Two-electron density-matrix bounds for H₂CCHBO with B–C1 at 2.6 Å, (8e, 8o)

The model geometry is planar Cs, with these bond lengths in Å: B–O 1.21; B–C1 1.53; C1–C2 1.34; C1–H1 1.09; C2–H2 1.09; C2–H3 1.09. Angles: O–B–C1 180°, B–C1–C2 122°, H1–C1–C2 119°, H2–C2–C1 122°, H3–C2–C1 122°. Dihedral: B–C1–C2–H2 0°. From there B–C1 is set to 2.6 Å, the pieces moving rigidly. H is the Coulomb Hamiltonian of 8 electrons in the 8 natural orbitals of a ¹A′ CASSCF/cc-pVDZ solution, with 10 inner orbitals (10 a′) kept full. This finite model is defined by its integrals in double precision, and its lower bounds say nothing about the continuum.

Orbitals (Cs labels; main atomic weights):
1 (a″): π(B–O); O 2p 75%, B 2p 24%
2 (a′): in-plane π(B–O); O 2p 75%, B 2p 24%
3 (a″): π(C1–C2); C1 2p 51%, C2 2p 49%
4 (a′): σ(B–C1); C1 2p 36%, B 2s 30%, B 2p 23%
5 (a′): σ*(B–C1); C1 2p 38%, B 2s 31%, B 2p 14%
6 (a″): π*(C1–C2); C2 2p 51%, C1 2p 49%
7 (a′): in-plane π*(B–O); B 2p 67%, O 2p 22%, non-valence 10%
8 (a″): π*(B–O); B 2p 67%, O 2p 22%, non-valence 10%

The determinant Φ with occupations |22220000⟩ lies at −176.8998 hartree. E is H's lowest singlet eigenvalue, in millihartree (mEh) from there, and −E will be called the correlation energy. How closely does each positivity condition bound E, and what does it forbid?

Energy bounds are rounded outwards (lower ones down, upper ones up). The gaps and percentages that follow come from the printed numbers, and are rounded down where marked ≥.

⟨H⟩ is linear in the one- and two-electron density matrices (the moments), so its minimum under conditions that every state obeys is a lower bound, here certified in interval arithmetic. The minimizing moments are called the optimum. With annihilators a, occupations n = a†a and their total N, ⟨B†B⟩ ≥ 0 for any linear combination B of monomials aa (D), a†a† (Q) or a†a (G). For aaa (T1) or a†aa (T2), the three-electron terms cancel in ⟨B†B + BB†⟩ ≥ 0. The moments are spin-invariant, and obey the sum rules ⟨X(N − 8)⟩ = ⟨XS_z⟩ = 0 for X = 1 or a†a. So the 8 electrons form 10 singlet and 18 triplet pairs, as do the 8 holes. The 580 distinct moments fill blocks of these sizes.
operators | A′ | A″
D, Q, spin 0 | 20 | 16
D, Q, spin 1 | 12 | 16
G, spin 0 | 32 | 32
G, spin 1 | 32 | 32
T1, spin 1/2 | 84 | 84
T1, spin 3/2 | 28 | 28
T2, spin 1/2 | 256 | 256
T2, spin 3/2 | 112 | 112

H couples Φ by V = 158 mEh to a function with occupations |22202000⟩ that lies Δ = 413 above it, so those two alone reach about Δ/2 − √(V² + Δ²/4) = −54. Full CI (900 ¹A′ functions) gives a state Ψ with the leading weights |22220000⟩ 0.812, |22202000⟩ 0.090, |22020200⟩ 0.037, |11220011⟩ 0.016, |20220020⟩ 0.010, |02220002⟩ 0.010 and occupations 1.953, 1.953, 1.904, 1.788, 0.212, 0.096, 0.047, 0.047. Ψ proves E ≤ −162.176 and is numerically exact, so a lower bound's gap to that is its own slack. Among cheaper upper bounds, CISD (81 functions) gives −143.0, CISDT (289 functions) gives −144.1 and CISDTQ (611 functions) gives −161.17.

In the ladder, Pauli caps each spin orbital at one electron. An eigenvalue is the least value of a condition's mean square over B with coefficients of norm 1, and the last column has those below −10⁻⁵ of the next two conditions, at each optimum.
conditions | E ≥ | gap | gap over −E | seconds | eigenvalues
D | −5064 | 4901.824 | 3023% | 0.2 | Q −3.0, G −12
D+Pauli | −5013 | 4850.824 | 2991% | 0.2 | Q −1.0, G −6.0
DQ | −1577 | 1414.824 | 872% | 0.2 | G −3.0, T1 −0.50
DG | −177.29 | 15.114 | 9.3% | 0.3 | Q −0.067, T1 −0.061
DQG | −173.38 | 11.204 | 6.9% | 0.3 | T1 −0.015, T2 −0.023
DQG+T1 | −165.50 | 3.324 | 2.0% | 0.7 | T2 −0.0045
DQG+T2 | −163.050 | 0.874 | 0.54% | 4.9 | T1 −0.00001
DQG+T1+T2 | −163.048 | 0.872 | 0.54% | 5.6 | –

D alone lets orbital 2 [in-plane π(B–O)] hold 3.22 electrons, and Pauli closes 1.0% of the D gap.

The D+Pauli optimum violates Q, for example on orbital 3 [π(C1–C2)]. For B = a†₃↑a†₃↓, B†B = (1−n₃↑)(1−n₃↓) = 1 − n₃↑ − n₃↓ + n₃↑n₃↓ has the mean 0.043 in Ψ, but −0.766 in that optimum. In all, Q closes 71% of the D+Pauli gap. Imposing this inequality alone gives E ≥ −4890, or 3.6% of the gain from Q.

The DQ optimum violates G, for example on orbitals 1 [π(B–O)] and 5 [σ*(B–C1)]. For B = a†₁↑a₅↓, B†B = (1−n₁↑)n₅↓ = n₅↓ − n₁↑n₅↓ has the mean 0.003 in Ψ, but −0.755 in that optimum. In all, G closes 99.2% of the DQ gap. Imposing this inequality alone gains next to nothing. All of G on these 2 orbitals gains next to nothing.

The DG optimum violates Q, for example on orbitals 3 [π(C1–C2)], 4 [σ(B–C1)] and 5 [σ*(B–C1)]. Take B₁ = a†₅↑a†₅↓, B₂ = a†₄↑a†₄↓ and B₃ = a†₃↑a†₃↓.
rounded mean of | Ψ | DG
B₁†B₁ = (1−n₅↑)(1−n₅↓) = 1 − n₅↑ − n₅↓ + n₅↑n₅↓ | 0.888 | 0.878
B₂†B₂ = (1−n₄↑)(1−n₄↓) = 1 − n₄↑ − n₄↓ + n₄↑n₄↓ | 0.099 | 0.103
B₃†B₃ = (1−n₃↑)(1−n₃↓) = 1 − n₃↑ − n₃↓ + n₃↑n₃↓ | 0.043 | 0.048
B₁†B₂ = a₅↓a₅↑a†₄↑a†₄↓ = a†₄↑a†₄↓a₅↓a₅↑ | −0.296 | −0.303
B₁†B₃ = a₅↓a₅↑a†₃↑a†₃↓ = a†₃↑a†₃↓a₅↓a₅↑ | −0.009 | −0.086
B₂†B₃ = a₄↓a₄↑a†₃↑a†₃↓ = a†₃↑a†₃↓a₄↓a₄↑ | 0.004 | −0.015
For B = B₁ + 2B₂ + B₃, the last column gives ⟨B†B⟩ = 0.878 + 4×0.103 + 0.048 − 4×0.303 − 2×0.086 − 4×0.015 = −0.106, against 0.141 in Ψ. In all, Q closes 26% of the DG gap. Imposing this 3×3 block alone gives E ≥ −176.74, or 14% of the gain from Q. All of Q on these 3 orbitals gives E ≥ −176.38, or 23% of that gain.

The DQG optimum violates T1, for example on orbitals 3 [π(C1–C2)], 4 [σ(B–C1)], 5 [σ*(B–C1)] and 6 [π*(C1–C2)]. Take B₁ = a₆↓a₆↑a₄↑ and B₂ = a₆↑a₅↓a₃↑ (braces are anticommutators).
rounded mean of | Ψ | DQG
{B₁†, B₁} = n₄↑n₆↑n₆↓ + (1−n₄↑)(1−n₆↑)(1−n₆↓) = 1 − n₄↑ − n₆↑ − n₆↓ + n₄↑n₆↑ + n₄↑n₆↓ + n₆↑n₆↓ | 0.135 | 0.135
{B₂†, B₂} = n₃↑n₅↓n₆↑ + (1−n₃↑)(1−n₅↓)(1−n₆↑) | 0.005 | −0.001
{B₁†, B₂} = −[n₆↑ + (1−n₆↑)]a†₄↑a†₆↓a₅↓a₃↑ = −a†₄↑a†₆↓a₅↓a₃↑ | −0.025 | −0.031
The last column's −0.001 for B₂ is already impossible, and the cross term makes it worse. For B = B₁ + 3B₂, ⟨B†B + BB†⟩ = 0.135 − 9×0.001 − 6×0.031 = −0.060, against 0.030 in Ψ. In all, T1 closes 70% of the DQG gap. Imposing this 2×2 block alone gives E ≥ −172.97, or 5.2% of the gain from T1. All of T1 on these 4 orbitals gives E ≥ −171.41, or 25% of that gain.

The DQG optimum violates T2, for example on orbitals 3 [π(C1–C2)], 4 [σ(B–C1)], 5 [σ*(B–C1)] and 6 [π*(C1–C2)]. Take B₁ = a†₅↓a₆↓a₆↑ and B₂ = a†₄↑a₆↑a₃↑.
rounded mean of | Ψ | DQG
{B₁†, B₁} = (1−n₅↓)n₆↑n₆↓ + n₅↓(1−n₆↑)(1−n₆↓) = n₅↓ − n₅↓n₆↑ − n₅↓n₆↓ + n₆↑n₆↓ | 0.135 | 0.137
{B₂†, B₂} = n₃↑(1−n₄↑)n₆↑ + (1−n₃↑)n₄↑(1−n₆↑) | 0.005 | −0.001
{B₁†, B₂} = −[n₆↑ + (1−n₆↑)]a†₄↑a†₆↓a₅↓a₃↑ = −a†₄↑a†₆↓a₅↓a₃↑ | −0.025 | −0.031
The last column's −0.001 for B₂ is already impossible, and the cross term makes it worse. For B = B₁ + 3B₂, ⟨B†B + BB†⟩ = 0.137 − 9×0.001 − 6×0.031 = −0.058, against 0.030 in Ψ. In all, T2 closes 92% of the DQG gap. Imposing this 2×2 block alone gives E ≥ −172.91, or 4.5% of the gain from T2. All of T2 on these 4 orbitals gives E ≥ −171.39, or 19% of that gain.

The DQG+T1 optimum violates T2, for example on orbitals 1 [π(B–O)], 2 [in-plane π(B–O)], 3 [π(C1–C2)], 4 [σ(B–C1)], 5 [σ*(B–C1)] and 8 [π*(B–O)]. Take B₁ = a†₅↓a₈↑a₄↑, B₂ = a†₂↓a₂↑a₁↑, B₃ = a†₃↓a₃↑a₁↑ and B₄ = a†₈↓a₈↑a₁↑, with {B₁†, B₂} = {B₁†, B₃} = 0.
rounded mean of | Ψ | DQG+T1
{B₁†, B₁} = n₄↑(1−n₅↓)n₈↑ + (1−n₄↑)n₅↓(1−n₈↑) = n₅↓ − n₄↑n₅↓ + n₄↑n₈↑ − n₅↓n₈↑ | 0.119741 | 0.122636
{B₂†, B₂} = n₁↑n₂↑(1−n₂↓) + (1−n₁↑)(1−n₂↑)n₂↓ | 0.007329 | 0.007634
{B₃†, B₃} = n₁↑n₃↑(1−n₃↓) + (1−n₁↑)(1−n₃↑)n₃↓ | 0.004752 | 0.006330
{B₄†, B₄} = n₁↑n₈↑(1−n₈↓) + (1−n₁↑)(1−n₈↑)n₈↓ | 0.002225 | 0.002521
{B₁†, B₄} = −[n₈↑ + (1−n₈↑)]a†₄↑a†₈↓a₅↓a₁↑ = −a†₄↑a†₈↓a₅↓a₁↑ | 0.010935 | 0.012130
{B₂†, B₃} = [n₁↑ + (1−n₁↑)]a†₂↑a†₃↓a₃↑a₂↓ = a†₂↑a†₃↓a₃↑a₂↓ | −0.000003 | 0.000162
{B₂†, B₄} = [n₁↑ + (1−n₁↑)]a†₂↑a†₈↓a₈↑a₂↓ = a†₂↑a†₈↓a₈↑a₂↓ | 0.002243 | 0.002933
{B₃†, B₄} = [n₁↑ + (1−n₁↑)]a†₃↑a†₈↓a₈↑a₃↓ = a†₃↑a†₈↓a₈↑a₃↓ | −0.000078 | −0.001199
For B = B₁ + 4B₂ − 2B₃ − 10B₄, the last column gives ⟨B†B + BB†⟩ = 0.122636 + 16×0.007634 + 4×0.006330 + 100×0.002521 − 20×0.012130 − 16×0.000162 − 80×0.002933 − 40×0.001199 = −0.005592, against 0.077301 in Ψ. In all, T2 closes 74% of the DQG+T1 gap. Imposing this 4×4 block alone gains next to nothing. All of T2 on these 6 orbitals gives E ≥ −165.47, or 1.2% of the gain from T2.

The optima's moments, here and above, are uncertified. In this selection, n with no arrow counts both spins, and S is an orbital's spin.
rounded mean of | Ψ | DQG+T1+T2 | DQG+T1 | DQG | DQ
n₁ | 1.953 | 1.952 | 1.949 | 1.944 | 1.003
n₂ | 1.953 | 1.951 | 1.949 | 1.943 | 1.003
n₃ | 1.904 | 1.903 | 1.901 | 1.894 | 1.000
n₄ | 1.788 | 1.788 | 1.788 | 1.781 | 1.000
n₅ | 0.212 | 0.212 | 0.213 | 0.226 | 1.000
n₆ | 0.096 | 0.097 | 0.099 | 0.103 | 1.000
n₇ | 0.047 | 0.049 | 0.051 | 0.055 | 0.997
n₈ | 0.047 | 0.049 | 0.051 | 0.054 | 0.997
a†₅↑a†₅↓a₄↓a₄↑ | −0.296 | −0.296 | −0.295 | −0.301 | 0.000
a†₆↑a†₆↓a₃↓a₃↑ | −0.202 | −0.203 | −0.203 | −0.213 | −0.001
a†₇↑a†₇↓a₂↓a₂↑ | −0.110 | −0.112 | −0.115 | −0.120 | −0.001
S₂·S₇ | −0.012 | −0.012 | −0.013 | −0.012 | 0.000
S₁·S₈ | −0.012 | −0.012 | −0.013 | −0.013 | 0.000

So −163.048 ≤ E ≤ −162.176. CISD provably holds at least 143.0/173.38 ≥ 82.4% of the correlation energy by DQG, and 143.0/163.048 ≥ 87.7% by DQG+T1+T2.